The scattering parameter of the finite-range potential r³ in four dimensions, ℓ = 0, bounded by its Born series

In the continuum in four dimensions, H = −∇² + g v(r) (ħ = 1, mass ½), with v(r) = r³ for r < 1 and v = 0 beyond. At zero energy and ℓ = 0 the radial function R approaches 1 − a/r². How tightly do N Born terms confine a at g = 300 and g = −9.5, and what changes with ℓ = 1?

Bounds are rounded outwards (lower ones down, upper ones up), as is the limit on the eigenvalues x, but coefficients in formulas go to the nearest. Percentages, except shares of μ, come from the printed numbers.

Expand R = Σ(−g)ⁿfₙ from the free solution f₀ = 1. Later orders are bounded and solve −fₙ₊₁″ − 3fₙ₊₁′/r = v fₙ with fₙ₊₁′(1) = −2fₙ₊₁(1). Then a = m₀g − m₁g² + m₂g³ − …, with mₙ = fₙ₊₁(1).

v f₀ = r³
f₁ = 1/10 − r⁵/35
m₀ = 1/14 ≈ 0.07142857
v f₁ = r³/10 − r⁸/35
f₂ = 3/350 − r⁵/350 + r¹⁰/4200
m₁ = 1/168 ≈ 0.005952381
v f₂ = 3r³/350 − r⁸/350 + r¹³/4200
f₃ = 13/18000 − 3r⁵/12250 + r¹⁰/42000 − r¹⁵/1071000
m₂ = 5/9996 ≈ 0.0005002001
v f₃ = 13r³/18000 − 3r⁸/12250 + r¹³/42000 − r¹⁸/1071000
f₄ = 18217/299880000 − 13r⁵/630000 + r¹⁰/490000 − r¹⁵/10710000 + r²⁰/471240000
m₃ = 37/879648 ≈ 0.00004206228
m₄ = 7057/1995041664, m₅ = 2713/9120190464, m₆ ≈ 2.501634×10⁻⁸

These are moments of a positive measure μ on the eigenvalues x of the Birman–Schwinger kernel K = √v (−∇²)⁻¹ √v, and a = ∫ g dμ/(1 + gx). Here Tr K = 1/10 = 0.1, which exceeds each x, so 0 < x < 1/10. For g > −10, Jensen's inequality for dμ shows that (g/14)/(1 + g/12) is below a for repulsion and above it for attraction. For x dμ it gives a ≤ g/14 − (g²/168)/(1 + 10g/119). For (1 − 10x)dμ, whose mean is (m₁ − 10m₂)/(m₀ − 10m₁) = 19/238, it gives a ≥ (17g/288)/(1 + 19g/238) + (25g/2016)/(1 + g/10). With m₀m₂ − m₁² = 1/3358656, m₀m₃ − m₁m₂ = 1/36945216 and m₁m₃ − m₂² = 1/5861974272, the two-point Gauss rule sharpens the first formula to (g/14 + g²/1848)/(1 + g/11 + 3g²/5236). Decimals are shown rounded, while these formulas, the Born sums and the bounds use unrounded ones. The tables use such rules for N moments, fixing nodes at the ends of the range as needed (Radau, Lobatto), and gaps are relative to a as found by direct integration.

At g = 300 the series diverges, its radius being below m₀/m₁ ≈ 12.00:
N | Born sum | lower | upper | gap
1 | 21.43 | 0.691 | 21.5 | 2360%
2 | −514.3 | 0.824 | 4.15 | 377%
3 | 12990 | 0.829 | 0.990 | 18%
4 | −327700 | 0.8783 | 0.979 | 11%
5 | 8268000 | 0.8786 | 0.8852 | 0.75%
6 | −2.086×10⁸ | 0.88255 | 0.8850 | 0.28%
7 | 5.262×10⁹ | 0.88255 | 0.882748 | 0.022%
Direct integration (uncertified) gives 0.882706, so the upper bound has 96% of the slack at N = 4. The hard sphere's a ≤ 1 beats the upper bound up to N = 2.

At g = −9.5 the sector has no bound state, since 9.5 < 10:
N | Born sum | lower | upper | gap
1 | −0.6786 | −13.6 | −0.67 | 386%
2 | −1.216 | −11.43 | −3.257 | 244%
3 | −1.645 | −4.68 | −3.3421 | 40%
4 | −1.987 | −3.46 | −3.348354 | 3.3%
5 | −2.261 | −3.34918 | −3.34839538 | 0.023%
6 | −2.480 | −3.348413 | −3.348396270 | 0.00050%
Direct integration (uncertified) gives −3.348396274, so the four-term sum misses by 41% and the Gauss rule by 0.0013%.

With ℓ = 1, R approaches r − a/r³, R/r = Σ(−g)ⁿfₙ, f₀ = 1 and −fₙ₊₁″ − 5fₙ₊₁′/r = v fₙ with fₙ₊₁′(1) = −4fₙ₊₁(1):
v f₀ = r³
f₁ = 1/20 − r⁵/45
m₀ = 1/36 ≈ 0.02777778
v f₁ = r³/20 − r⁸/45
f₂ = 7/3600 − r⁵/900 + r¹⁰/6300
m₁ = 1/1008 ≈ 0.0009920635
v f₂ = 7r³/3600 − r⁸/900 + r¹³/6300
f₃ = 109/1512000 − 7r⁵/162000 + r¹⁰/126000 − r¹⁵/1795500
m₂ = 25/689472 ≈ 0.00003625963
m₃ = 11/8273664
Now Tr K = 1/20 = 0.05, so 0 < x < 1/20. For g > −20, (19g/784)/(1 + 23g/684) + (25g/7056)/(1 + g/20) ≤ a ≤ g/36 − (g²/1008)/(1 + 25g/684). At g = 300 that is 0.722 ≤ a ≤ 0.872, around the integrated 0.7797, a gap of 19% instead of 18%. The Gauss rule (g/36 + g²/6048)/(1 + g/24 + g²/5472) gives a ≥ 0.7751. Numerically, the largest x is 1/27.26 instead of 1/11.89, and its share of μ 97% instead of 99%.